A Delsarte–Yudin test of an eigenspace embedding of the Sylvester graph with all antipodes as a ground state of exp(−4r²) on S⁹

N = 72 classical particles lie on the unit sphere in ℝ¹⁰, and r is the chord between two. The energy E sums exp(−4r²) over all 2556 pairs, and E₀ is its minimum. The candidate is the vertices of the Sylvester graph, which is distance-regular with intersection array {5, 4, 2; 1, 1, 4}, projected on the eigenspace −1 of its adjacency matrix and normalized, together with their negatives.

Bounds are rounded outwards (lower ones down, upper ones up). Unlike other decimals, differences from a bound (also as percentages) use its printed value.

A vertex has 5, 20, 10 others at graph distances 1, 2, 3. The eigenvalue equation for the inner products t_i at distance i reads 5t₁ = −1, 1 + 4t₂ = −t₁, t₁ + 2t₂ + 2t₃ = −t₂, so they are −1/5, −1/5, 2/5. Their squares sum to 18/5 over all vertices, which confirms the dimension 36/(18/5) = 10. The negatives repeat each count with the opposite sign.

With t = x·y = 1 − r²/2, a pair has f(t) = exp(8t − 8). The zonal polynomials of S⁹ are P₁ = t, P₂ = (10t² − 1)/9, P₃ = (4t³ − t)/3, P₄ = (56t⁴ − 24t² + 1)/33, P₅ = (224t⁵ − 140t³ + 15t)/99, … Decimals are calculated from unrounded values, and then rounded.
t | partners n | f | P₂ | P₃ | P₄ | P₅
−1 | 1 | 1.1254×10⁻⁷ | 1 | −1 | 1 | −1
−2/5 | 10 | 1.3674×10⁻⁵ | 1/15 | 6/125 | −293/6875 | 694/103125
−1/5 | 25 | 6.7729×10⁻⁵ | −1/15 | 7/125 | 27/6875 | −2033/103125
1/5 | 25 | 0.0016616 | −1/15 | −7/125 | 27/6875 | 2033/103125
2/5 | 10 | 0.0082297 | 1/15 | −6/125 | −293/6875 | −694/103125
So E/N = ½ Σ n f = 0.06283. The candidate's structure factors S_k = 1 + Σ n P_k are S₁ = 0, S₂ = 0, S₃ = 0, S₄ = 168/125, S₅ = 0, so it's a 3-design. Any configuration's S_k are sums of squares, and for h = Σ c_k P_k,
2E/N = 72c₀ − h(1) + Σ n (f − h) + Σ_(k≥1) c_k S_k.
A bound needs h ≤ f and c₁, c₂, … ≥ 0.

In an ideal 4-design, the 71 partners would have Σt = −1, Σt² = 31/5, Σt³ = −1, Σt⁴ = 4/5. Radau quadrature puts them at −1 and the roots of 156t² + 19t − 13, that is at −1, −0.3559, 0.2341, with weights 0.2, 29.44, 41.35. Let h touch f nearby. The divided differences of f at −1, −1/3, −1/3, 1/4, 1/4 are
order 0: 1.1254×10⁻⁷, 2.3309×10⁻⁵, 2.3309×10⁻⁵, 0.0024788, 0.0024788
order 1: 3.4795×10⁻⁵, 0.00018647, 0.0042093, 0.01983
order 2: 0.00022752, 0.0068963, 0.026778
order 3: 0.005335, 0.034083
order 4: 0.022999
Newton's products expand as
t + 1 = 1 + P₁
(t + 1)(t + 1/3) = 13/30 + (4/3) P₁ + (9/10) P₂
(t + 1)(t + 1/3)² = 5/18 + (37/36) P₁ + (3/2) P₂ + (3/4) P₃
(t + 1)(t + 1/3)²(t − 1/4) = 1/30 + (13/48) P₁ + (199/280) P₂ + (17/16) P₃ + (33/56) P₄
So h = 0.0023821 + 0.01205 P₁ + 0.024553 P₂ + 0.028437 P₃ + 0.013553 P₄. The slack f − h = (t + 1)(t + 1/3)²(t − 1/4)² f⁽⁵⁾(ξ)/120 is nonnegative, like every derivative of f. Hence E₀/N ≥ (72c₀ − h(1))/2 ≈ (72 × 0.0023821 − 0.080975)/2, and
0.0452 ≤ E₀/N ≤ 0.0629.

These bounds differ by 0.0177, which is 28% of the upper bound. Of the slack, 0.8% comes from t = −2/5, 6.2% from t = −1/5, 3.2% from t = 1/5, 38.0% from t = 2/5 and 51.8% from S₄. The candidate is not a ground state: numerical descent reaches a verified E/N ≤ 0.0491, which is below the candidate's E/N by 0.0137, or 77% of the gap. So 0.0452 ≤ E₀/N ≤ 0.0491.

Lower degrees give 0.010 (degree 1, contacts at −0.014), 0.019 (degree 2, contacts at −1, 0.074) and 0.044 (degree 3, contacts at −0.375, 0.227).